The muonic molecule ddμ with rounded masses: bounding the mean inverse distance between particles 1 and 2 from both sides by a moment bootstrap

Particles 1, 2 and 3 move with masses 18, 18 and 1 and charges 1, 1 and −1, and their centre of mass is at rest. The distances of 1 and 2 from 3 are a and b, and from each other u. Throughout, ∇² stands for Σ∇ᵢ²/mᵢ and ∇f·∇g for Σ∇ᵢf·∇ᵢg/mᵢ, summed over the moving particles. E is the ground-state energy. In units with ħ = 1, in which the Coulomb energy of unit charges at unit distance is 1,
  H = −∇²/2 + V, with V = −1/a − 1/b + 1/u.
Take it as known from a trial state that E ≤ −0.5317. The trial state's other means are not bounds, however. The task is to bound the mean inverse distance between particles 1 and 2 in the exact state, without a basis set.

The configurations are |a − b| ≤ u ≤ a + b. The cosines of the triangle's angles at 1, 2 and 3 are c₁ = (a² + u² − b²)/(2au), c₂ = (b² + u² − a²)/(2bu) and c = (a² + b² − u²)/(2ab). The lowest state is unique and has no nodes, so it is a function of a, b and u that is symmetric in a and b. With Δ = ∇²,
  |∇a|² = 19/18, |∇b|² = 19/18, |∇u|² = 1/9, ∇a·∇b = c, ∇a·∇u = c₁/18, ∇b·∇u = c₂/18, Δa = 19/(9a), Δb = 19/(9b), Δu = 2/(9u).
The quantity to bound is the mean of O = 1/u. In the trial state, which comes from a large variational calculation, this mean is about 0.40 (computed).

Let ψ be the lowest state, ⟨X⟩ the mean of X with weight |ψ|², and g = ∇ ln ψ. For any function f, ⟨f(H − E)⟩ = 0, which after integrating by parts reads
  ⟨f|g|²/2 + f(V − E) − Δf/4⟩ = 0.
For any vector field Y, integrating by parts gives
  ⟨Y·g + div Y/2⟩ = 0,
where div(h∇v) = ∇h·∇v + hΔv. Here Y and ∇f must stay bounded near the charges, have no jumps, and grow at most like a power, so that no boundary term is left. The bootstrap keeps a few of these identities, forgets that they come from a wave function, and allows any probability distribution of the configuration and of g that satisfies them. The bound is the most extreme mean of any allowed distribution. An identity that this distribution already satisfies can't improve it alone. One that it violates may not either, if other distributions tie with it. To prove a bound, add the identities with multipliers, so that f and Y become sums, and κ multiplies the virial theorem, ⟨|g|²/2 − V′/2⟩ = 0, where V′ is the derivative of V with respect to a dilation, which multiplies each term by its degree in length. Completing the square in g gives
  ⟨f(V − E) − κV′/2 − Δf/4 + div Y/2 − |Y|²/(2(f + κ))⟩ ≤ 0, provided that f ≥ 0 and f + κ ≥ 0.
As f ≥ 0, this stays true with E raised to −0.5317. Call the function in these brackets U. Then if O + U ≥ C everywhere, ⟨O⟩ ≥ C, and if O − U ≤ C everywhere, ⟨O⟩ ≤ C. “Proved” means that this was verified rigorously for all configurations by Bernstein subdivision. Proved bounds are rounded outwards. Limits are for ε → 0⁺, and a vanishing probability can still add to a mean that is large there. The distributions are rounded, so they meet even the kept identities only to within about 3% of their terms.

Each round scans a list of 25 simple identities for single additions, taking each f with its matching Y. It also looks for groups, by adding all the identities up to some degree and, if they gain, dropping the least useful in turn. It sets aside additions that gain too little, are numerically doubtful, or would bring more than 8 new identities or 18 in all. Of the rest it keeps the one with the largest estimate of ln(old gap/new gap)/(n + 1), even if another has a better bound. Here n is the number of identities added, and the gap is to the trial state's mean of O. Any other additions shown are picked afterwards, and only if their bounds are worse and don't nearly tie. The tests on the distributions also come afterwards, and play no part in the choice.

First the lower bound. Start with (1) and (2):
  (1) f = 1: ⟨|g|²⟩/2 − ⟨1/a⟩ − ⟨1/b⟩ + ⟨1/u⟩ − E = 0.
  (2) Y = ∇a + ∇b: ⟨∇a·g⟩ + ⟨∇b·g⟩ + 19⟨1/a⟩/18 + 19⟨1/b⟩/18 = 0.
These alone give nothing beyond the range of O itself (computed).

Round 1. Some of the candidate identities:
  (3) The virial theorem, from ⟨[H, G]⟩ = 0 for the generator G of dilations: ⟨|g|²⟩/2 − ⟨1/a⟩/2 − ⟨1/b⟩/2 + ⟨1/u⟩/2 = 0.
  (4) f = a² + b²: ⟨(a² + b²)|g|²⟩/2 − 19/6 − ⟨a²/b⟩ + ⟨a²/u⟩ − ⟨a⟩ − ⟨b²/a⟩ + ⟨b²/u⟩ − ⟨b⟩ − E⟨a² + b²⟩ = 0.
  (5) Y = a²∇b + b²∇a: ⟨b²∇a·g⟩ + ⟨a²∇b·g⟩ + 19⟨a²/b⟩/18 + 19⟨b²/a⟩/18 + ⟨ac⟩ + ⟨bc⟩ = 0.
  (6) Y = a²∇a + b²∇b: ⟨a²∇a·g⟩ + ⟨b²∇b·g⟩ + 19⟨a⟩/9 + 19⟨b⟩/9 = 0.
  (7) Y = ∇u: ⟨∇u·g⟩ + ⟨1/u⟩/9 = 0.
Adding identities to those kept so far would give (computed):
  (3): no gain (meaning under about 1% of what is left to gain)
  (4), (5) and (6): ⟨O⟩ ≥ 0.17
  (7): no gain
Keep (4), (5) and (6). Leaving one of them out would give, for example (computed):
  (4) and (5) alone: ⟨O⟩ ≥ 0.14
With f = 0.2 + 0.042a² + 0.042b² and Y = (0.26 + 0.002a² + 0.04b²)∇a + (0.26 + 0.04a² + 0.002b²)∇b, ⟨O⟩ ≥ 0.16 is proved.
The allowed distribution with the smallest ⟨O⟩ is about this one (computed), which no wave function has:
  probability 0.84 at a = 5.71, b = 1.14, u = 5.99 (99° apart as seen from 3), with g = −0.23∇a − 0.965∇b
  probability 0.16 at a = 5.69, b = 0.55, u = 5.14 (in line on the same side of 3), with g = −0.21∇a − 0.989∇b
  probability 1.5ε³ at a = 1/ε + ε, b = ε, u = 1/ε (particle 2 at 3, particle 1 far away, in line on the same side of 3), with g = −0.048∇a − 0.952∇b
  probability 0.86ε² at a = 2/ε, b = 1/ε, u = 1/ε (both far away, in line on the same side of 3), with g = −0.23∇a − 0.771∇b

Round 2. Some of the candidate identities, tested on this distribution with E = −0.5317:
  (7) as above.
    Here the left side is −0.0187 + 0.0190 ≈ 0.0003.
  (8) f = u: ⟨u|g|²⟩/2 − ⟨1/u⟩/18 + 1 − ⟨u/a⟩ − ⟨u/b⟩ − E⟨u⟩ = 0.
    Here the left side is 3.06 − 0.010 + 1.00 − 1.03 − 5.91 + 3.11 ≈ 0.22.
  (9) Y = u∇a + u∇b: ⟨u∇a·g⟩ + ⟨u∇b·g⟩ + ⟨c₁ + c₂⟩/36 + 19⟨u/a⟩/18 + 19⟨u/b⟩/18 = 0.
    Here the left side is −1.48 − 5.98 + 0.03 + 1.08 + 6.24 ≈ −0.11.
  (10) Y = u∇u: ⟨u∇u·g⟩ + 1/6 = 0.
    Here the left side is −0.118 + 0.167 ≈ 0.049.
  (11) Y = a∇b + b∇a: ⟨b∇a·g⟩ + ⟨a∇b·g⟩ + 19⟨a/b⟩/18 + 19⟨b/a⟩/18 + ⟨c⟩ = 0.
    Here the left side is −0.20 − 5.86 + 6.19 + 0.19 + 0.03 ≈ 0.35.
  (12) f = a + b: ⟨(a + b)|g|²⟩/2 − 19⟨1/a⟩/36 − 19⟨1/b⟩/36 − 2 − ⟨a/b⟩ + ⟨a/u⟩ − ⟨b/a⟩ + ⟨b/u⟩ − E⟨a + b⟩ = 0.
    Here the left side is 3.54 − 0.09 − 0.54 − 2.00 − 5.86 + 0.98 − 0.18 + 0.18 + 3.59 ≈ −0.38.
  (3) as above.
    Here the left side is 0.528 − 0.088 − 0.514 + 0.086 ≈ 0.012.
Adding identities to those kept so far would give (computed):
  (8) and (9): no gain
  (7): no gain
  (3): no gain
  (7), (8), (9), (10), (11) and (12): ⟨O⟩ ≥ 0.258
Keep (7), (8), (9), (10), (11) and (12). Leaving one of them out would give, for example (computed):
  (7), (8), (9), (10) and (11) alone: ⟨O⟩ ≥ 0.246
  (7), (8), (9), (10) and (12) alone: ⟨O⟩ ≥ 0.242
With f = 0.32 − 0.1a − 0.1b + 0.31u + 0.1224a² + 0.1224b² and Y = (0.26 + 0.1b + 0.1u + 0.007a² + 0.116b²)∇a + (0.26 + 0.1a + 0.1u + 0.116a² + 0.007b²)∇b + (u − 3.7)∇u, ⟨O⟩ ≥ 0.251 is proved.

Round 3. Some of the candidate identities:
  (13) Y = a∇a + b∇b: ⟨a∇a·g⟩ + ⟨b∇b·g⟩ + 19/6 = 0.
  (14) Y = ab∇a + ab∇b: ⟨ab∇a·g⟩ + ⟨ab∇b·g⟩ + ⟨a(19 + 6c)⟩/12 + ⟨b(19 + 6c)⟩/12 = 0.
  (15) Y = a²∇u + b²∇u: ⟨(a² + b²)∇u·g⟩ + ⟨a²/u⟩/9 + ⟨b²/u⟩/9 + ⟨ac₁⟩/18 + ⟨bc₂⟩/18 = 0.
  (16) f = ab: ⟨ab|g|²⟩/2 − 19⟨a/b⟩/36 − 19⟨b/a⟩/36 − ⟨a⟩ + ⟨ab/u⟩ − ⟨b⟩ − ⟨c⟩/2 − E⟨ab⟩ = 0.
Adding identities to those kept so far would give (computed):
  (13): no gain
  (3): no gain
  (15): no gain
  (14) and (16): ⟨O⟩ ≥ 0.286
Keep (14) and (16). Leaving one of them out would give, for example (computed):
  (14) alone: no gain
  (16) alone: no gain
With f = 0.58 + 0.12a + 0.12b + 0.413u + 0.11822a² − 0.11ab + 0.11822b² and Y = (0.61 + 0.35b + 0.1u + 0.007a² − 0.07ab + 0.112b²)∇a + (0.61 + 0.35a + 0.1u + 0.112a² − 0.07ab + 0.007b²)∇b + (1.4u − 4.7)∇u, ⟨O⟩ ≥ 0.28 is proved.
The allowed distribution with the smallest ⟨O⟩ is about this one (computed), which no wave function has:
  probability 0.767 at a = 4.09, b = 1.57, u = 3.79 (68° apart as seen from 3), with g = −0.338∇a − 0.88∇b − 0.14∇u
  probability 0.15 at a = 4.23, b = 0.82, u = 5.05 (in line on opposite sides of 3), with g = −0.267∇a − 0.858∇b − 0.466∇u
  probability 0.066 at a = 0.8, b = 0.8, u = 1.6 (in line on opposite sides of 3), with g = −0.714∇a − 0.714∇b + 1.63∇u
  probability 0.017 at a = 1.44, b = 0.12, u = 1.32 (in line on the same side of 3), with g = −0.51∇a − 0.952∇b + 1.85∇u
  probability 2.1ε⁴ at a = 1/ε² + 1/ε, b = 1/ε, u = 1/ε² (both far away, in line on the same side of 3), with g = −0.059∇a − 0.947∇b
  probability 0.35ε² at a = 1.3/ε, b = 0.3/ε, u = 1.6/ε (both far away, in line on opposite sides of 3), with g = 0.032∇a − 0.971∇b
  probability 0.11ε at a = 6.8 + ε, b = ε, u = 6.8 (particle 2 at 3, in line on the same side of 3), with g = −0.17∇a − 0.915∇b − 0.498∇u

Round 4. Some of the candidate identities, tested on this distribution with E = −0.5317:
  (17) Y = ab∇u: ⟨ab∇u·g⟩ + ⟨ab/u⟩/9 + ⟨ac₂⟩/36 + ⟨bc₁⟩/36 = 0.
    Here the left side is −0.226 + 0.159 + 0.019 + 0.036 ≈ −0.012.
  (18) Y = u²∇a + u²∇b: ⟨u²∇a·g⟩ + ⟨u²∇b·g⟩ + 19⟨u²/a⟩/18 + 19⟨u²/b⟩/18 + ⟨u(c₁ + c₂)⟩/18 = 0.
    Here the left side is −6.8 − 17.4 + 4.0 + 18.2 + 0.2 ≈ −1.8.
  (19) f = au + bu: ⟨(au + bu)|g|²⟩/2 − ⟨c₁ + c₂⟩/36 − ⟨a/u⟩/18 − 19⟨u/a⟩/36 − ⟨b/u⟩/18 − 19⟨u/b⟩/36 + ⟨a⟩ − ⟨au/b⟩ − ⟨bu/a⟩ + ⟨b⟩ − 2⟨u⟩ − E⟨au + bu⟩ = 0.
    Here the left side is 12.2 − 0.03 − 0.06 − 0.5 − 0.02 − 2.0 + 3.8 − 16.9 − 1.4 + 1.4 − 7.6 + 12.5 ≈ 1.4.
  (20) Y = au∇b + bu∇a: ⟨bu∇a·g⟩ + ⟨au∇b·g⟩ + 19⟨au/b⟩/18 + 19⟨bu/a⟩/18 + ⟨ac₂⟩/36 + ⟨bc₁⟩/36 + ⟨uc⟩ = 0.
    Here the left side is −2.7 − 17.7 + 17.9 + 1.4 + 0.02 + 0.04 + 0.3 ≈ −0.7.
  (3) as above.
    Here the left side is 0.510 − 0.159 − 0.503 + 0.143 ≈ −0.009.
  (21) Y = au∇a + bu∇b: ⟨au∇a·g⟩ + ⟨bu∇b·g⟩ + 19⟨u⟩/6 + ⟨ac₁⟩/36 + ⟨bc₂⟩/36 = 0.
    Here the left side is −7.9 − 5.4 + 12.0 + 0.1 + 0.005 ≈ −1.2.
  (22) Y = a∇u + b∇u: ⟨(a + b)∇u·g⟩ + ⟨c₁ + c₂⟩/36 + ⟨a/u⟩/9 + ⟨b/u⟩/9 = 0.
    Here the left side is −0.214 + 0.032 + 0.112 + 0.042 ≈ −0.028.
Adding identities to those kept so far would give (computed):
  (17): no gain
  (18): ⟨O⟩ ≥ 0.293
  (3): no gain
  (19), (20) and (21): ⟨O⟩ ≥ 0.319
  (22): ⟨O⟩ ≥ 0.296
Keep (19), (20) and (21). Leaving one of them out would give, for example (computed):
  (19) and (20) alone: ⟨O⟩ ≥ 0.308
  (19) and (21) alone: ⟨O⟩ ≥ 0.303
With f = 0.63 + 0.12a + 0.12b + 0.61u + 0.1401a² − 0.26ab + 0.06au + 0.1401b² + 0.06bu and Y = (0.742 + 0.34b + 0.21u + 0.0324a² − 0.15ab − 0.026au + 0.1147b² + 0.08bu)∇a + (0.742 + 0.34a + 0.21u + 0.1147a² − 0.15ab + 0.08au + 0.0324b² − 0.026bu)∇b + (2.1u − 6.26)∇u, ⟨O⟩ ≥ 0.315 is proved.

Now the upper bound. Start with (1) and (2).
With f = 1 and Y = 0.95∇a + 0.95∇b, ⟨O⟩ ≤ 1.33 is proved.
The allowed distribution with the largest ⟨O⟩ is about this one (computed), which no wave function has:
  probability 1 at a = 4, b = 2, u = 2 (in line on the same side of 3), with g = −0.95∇a − 0.95∇b
  probability 2.9ε at a = 2 + ε, b = ε, u = 2 (particle 2 at 3, in line on the same side of 3), with g = −0.95∇a − 0.95∇b
  probability 0.81ε at a = 2 + ε, b = 2, u = ε (particles 1 and 2 together), with g = −0.95∇a − 0.95∇b

Round 1. Some of the candidate identities, tested on this distribution with E = −0.5317:
  (8) as above.
    Here the left side is 3.71 − 0.07 + 1.00 − 0.50 − 6.80 + 1.06 ≈ −1.60.
  (9) as above.
    Here the left side is −3.91 − 3.91 + 0 + 0.53 + 7.18 ≈ −0.11.
  (16) as above.
    Here the left side is 14.8 − 4.1 − 0.3 − 4.0 + 7.2 − 2.0 − 0.5 + 4.3 ≈ 15.4.
  (14) as above.
    Here the left side is −15.6 − 15.6 + 8.3 + 4.2 ≈ −18.7.
  (7) as above.
    Here the left side is 0 + 0.146 ≈ 0.146.
  (3) as above.
    Here the left side is 1.86 − 0.13 − 1.70 + 0.66 ≈ 0.69.
Adding identities to those kept so far would give (computed):
  (8) and (9): no gain
  (14) and (16): no gain
  (7): ⟨O⟩ ≤ 1.23
  (3): ⟨O⟩ ≤ 0.92
Keep (3). With f = 0.002, Y = 0.95∇a + 0.95∇b and κ = 2, ⟨O⟩ ≤ 0.93 is proved.
The allowed distribution with the largest ⟨O⟩ is about this one (computed), which no wave function has:
  probability 1 at a = 4, b = 2, u = 2 (in line on the same side of 3), with g = −0.475∇a − 0.475∇b
  probability 1.2ε at a = 2 + ε, b = ε, u = 2 (particle 2 at 3, in line on the same side of 3), with g = −0.475∇a − 0.475∇b
  probability 0.42ε at a = 2 + ε, b = 2, u = ε (particles 1 and 2 together), with g = −0.475∇a − 0.475∇b

Round 2. Some of the candidate identities, tested on this distribution with E = −0.5317:
  (8) as above.
    Here the left side is 0.93 − 0.05 + 1.00 − 0.50 − 3.40 + 1.06 ≈ −0.96.
  (9) as above.
    Here the left side is −1.95 − 1.95 + 0 + 0.53 + 3.59 ≈ 0.22.
  (10) as above.
    Here the left side is 0 + 0.167 ≈ 0.167.
  (12) as above.
    Here the left side is 2.78 − 0.13 − 0.90 − 2.00 − 4.40 + 2.84 − 0.50 + 1.84 + 3.19 ≈ 2.72.
  (11) as above.
    Here the left side is −1.95 − 3.91 + 4.64 + 0.53 + 1.00 ≈ 0.31.
  (7) as above.
    Here the left side is 0 + 0.102 ≈ 0.102.
  (13) as above.
    Here the left side is −3.91 − 1.95 + 3.17 ≈ −2.69.
Adding identities to those kept so far would give (computed):
  (8) and (9): no gain
  (7): ⟨O⟩ ≤ 0.84
  (8), (9), (10), (11), (12) and (13): ⟨O⟩ ≤ 0.64
  (11), (12) and (13): no gain
Keep (8), (9), (10), (11), (12) and (13). Leaving one of them out would give, for example (computed):
  (8), (9), (10), (11) and (12) alone: no gain
  (8), (9), (10), (12) and (13) alone: no gain
With f = 0.56 + 0.866u, Y = (1.08 − 0.4a + 0.4b + 0.421u)∇a + (1.08 + 0.4a − 0.4b + 0.421u)∇b + 0.7u∇u and κ = 1, ⟨O⟩ ≤ 0.65 is proved.

Round 3. Adding identities to those kept so far would give (computed):
  (7): ⟨O⟩ ≤ 0.641
  (22): no gain
  (14) and (16): ⟨O⟩ ≤ 0.623
  (19), (20) and (21): ⟨O⟩ ≤ 0.570
  (4), (5) and (6): ⟨O⟩ ≤ 0.536
Keep (4), (5) and (6). With f = 0.208 + 0.14a + 0.14b + 0.12u + 0.07a² + 0.07b², Y = (1.044 + 0.06a + 0.3b − 0.07u + 0.07b²)∇a + (1.044 + 0.3a + 0.06b − 0.07u + 0.07a²)∇b + 0.8u∇u and κ = 1.6, ⟨O⟩ ≤ 0.544 is proved.

Round 4. Adding identities to those kept so far would give (computed):
  (22): ⟨O⟩ ≤ 0.522
  (20): no gain
  (7): ⟨O⟩ ≤ 0.517
  (7) and (22): ⟨O⟩ ≤ 0.502
  (21): no gain
Keep (7) and (22). With f = 0.417 + 0.04a + 0.04b + 0.575u + 0.122a² + 0.122b², Y = (1.23 − 0.07a + 0.38b + 0.19u + 0.002a² + 0.12b²)∇a + (1.23 + 0.38a − 0.07b + 0.19u + 0.12a² + 0.002b²)∇b + (−2 − 0.8a − 0.8b + 2.8u)∇u and κ = 1.7, ⟨O⟩ ≤ 0.506 is proved.

Together, 0.315 ≤ ⟨O⟩ ≤ 0.506.